Can H₈⁷⁺ as a piece of the diamond lattice hold together at any size?

Nuclei 1–8, each of charge 1, are fixed at (0,2,1), (1,1,0), (1,3,2), (2,0,1), (2,4,1), (3,1,2), (3,3,0) and (4,2,1), in units of a/√3. An electron in ℝ³, at distances r₁, …, r₈ from them, has H = −½Δ − 1/r₁ − … − 1/r₈ in atomic units. Does its ground energy E(a), plus the nuclear repulsion, ever fall below hydrogen's −0.5? If the charges are multiplied by t, below which t* does some size fall under the scaled atom's −0.5t²?

Bounds are rounded outwards (lower ones down, upper ones up), with coefficients of −1/a² rounded up and sizes after "up to" rounded down. The gap comes from the printed bounds.

The point group D₂d makes the sites within {1,4,5,8} and {2,3,6,7} equivalent. The repulsion is u/a with u = 8/1 + 10/1.63 + 8/1.91 + 2/2.31, which with exact distances is between 19.1 and 19.2. So H₈⁷⁺ can be bound only where B = a(−0.5 − E) exceeds u.

Large a. For any vector field F, ‖∇ψ + Fψ‖² ≥ 0 shows that E is above the least value of W = potential + ½div F − ½F². Take F radial, of size Z(1 − r²/(0.5a)²), within 0.5a of each nucleus Z, and zero elsewhere. There the other charges Z′, at distances xa, attract by at most Φ/a + Gr/a², with Φ = Σ Z′/x and G = Σ Z′/(x(x − 0.5)). So W ≥ −Z²/2 − Φ/a − Gr/a² + (Z²r²/2 − 2Zr)/(0.5a)². Minimizing over r leaves −Z²/2 − Φ/a − (2 + 0.25G/Z)²/(0.5a²). Outside, W is harmonic, and it jumps up on leaving a sphere, so it is no lower. With exact distances and Φ and G rounded up, E is above the least of these:
site 1: Φ = 2/1 + 2/1.63 + 2/1.91 + 1/2.31 ≈ 4.71 and G = 2/(1×0.5) + 2/(1.63×1.13) + 2/(1.91×1.41) + 1/(2.31×1.81) ≈ 6.06, giving −0.5 − 4.71/a − 24.8/a²;
site 2: Φ = 2/1 + 3/1.63 + 2/1.91 ≈ 4.89 and G = 2/(1×0.5) + 3/(1.63×1.13) + 2/(1.91×1.41) ≈ 6.36, giving −0.5 − 4.89/a − 25.8/a².

Small a. E rises with a (Lieb–Simon) from the united atom's −32, so B ≤ u up to a = 19.1/31.5 ≥ 0.6. Birman–Schwinger floors carry that on. They keep one shell of Sturmians a site, and overstate the attraction by giving all later shells the next one's strength, 1/2:
E(0.6) ≥ −11.6 covers a ≤ 19.1/11.1, so up to 1.7.
E(1.7) ≥ −10.2 covers a ≤ 19.1/9.7, so up to 1.9.
From 1.9 on, the large-a formula gives B ≤ 18.5 ≤ 19.1. So no size of this H₈⁷⁺ is bound. It takes 2 steps with one shell (10 ms) and one step with 2 shells (9 ms).

Charges times t, at size a/t, have t² times the energy and t³ times the repulsion, so t* = sup B/u. (Below it the cluster beats one atom and bare nuclei, though it may still break up in other ways.) The floors below use 14 shells, or where starred Neumann bracketing with a sphere around each nucleus. Between rows E rises, and a²E lies above its chord, being a minimum of functions linear in a. That gives a ceiling on B throughout the stretch from the row before. The last column, from Gaussians, is uncertified.
a | E ≥ | B ≤ | B ≤, throughout | B ≈
0.5 | −10.11 | 4.81 | 5.06 | 4.80
1 | −5.978 | 5.48 | 5.48 | 5.48
1.5 | −4.278 | 5.67 | 5.67 | 5.66
2 | −3.347 | 5.70 | 5.71 | 5.69
2.5 | −2.760 | 5.65 | 5.70 | 5.64
3 | −2.356 | 5.57 | 5.65 | 5.56
4 | −1.846 | 5.39 | 5.57 | 5.35
5 | −1.549 | 5.25 | 5.39 | 5.15
6 | −1.371 | 5.23 | 5.26 | 5.02
8 | −1.197 | 5.58 | 5.58 | 4.91
10 | −1.128 | 6.28 | 6.28 | 4.89
12 | −1.078* | 6.94 | 6.94 | 4.89
15 | −0.9391* | 6.59 | 6.94 | 4.88
Beyond 15, the large-a formula gives B ≤ 6.61. At a = 2 a Sturmian trial function has E ≤ −3.341, so B reaches 5.68. The ceiling 6.94 comes from 12 ≤ a ≤ 15, where B is really about 4.88, so most of the slack there is in the floors. So 5.68/19.2 ≤ t* ≤ 6.94/19.1, or t* is in [0.295, 0.364], a gap of 23% of the lower end.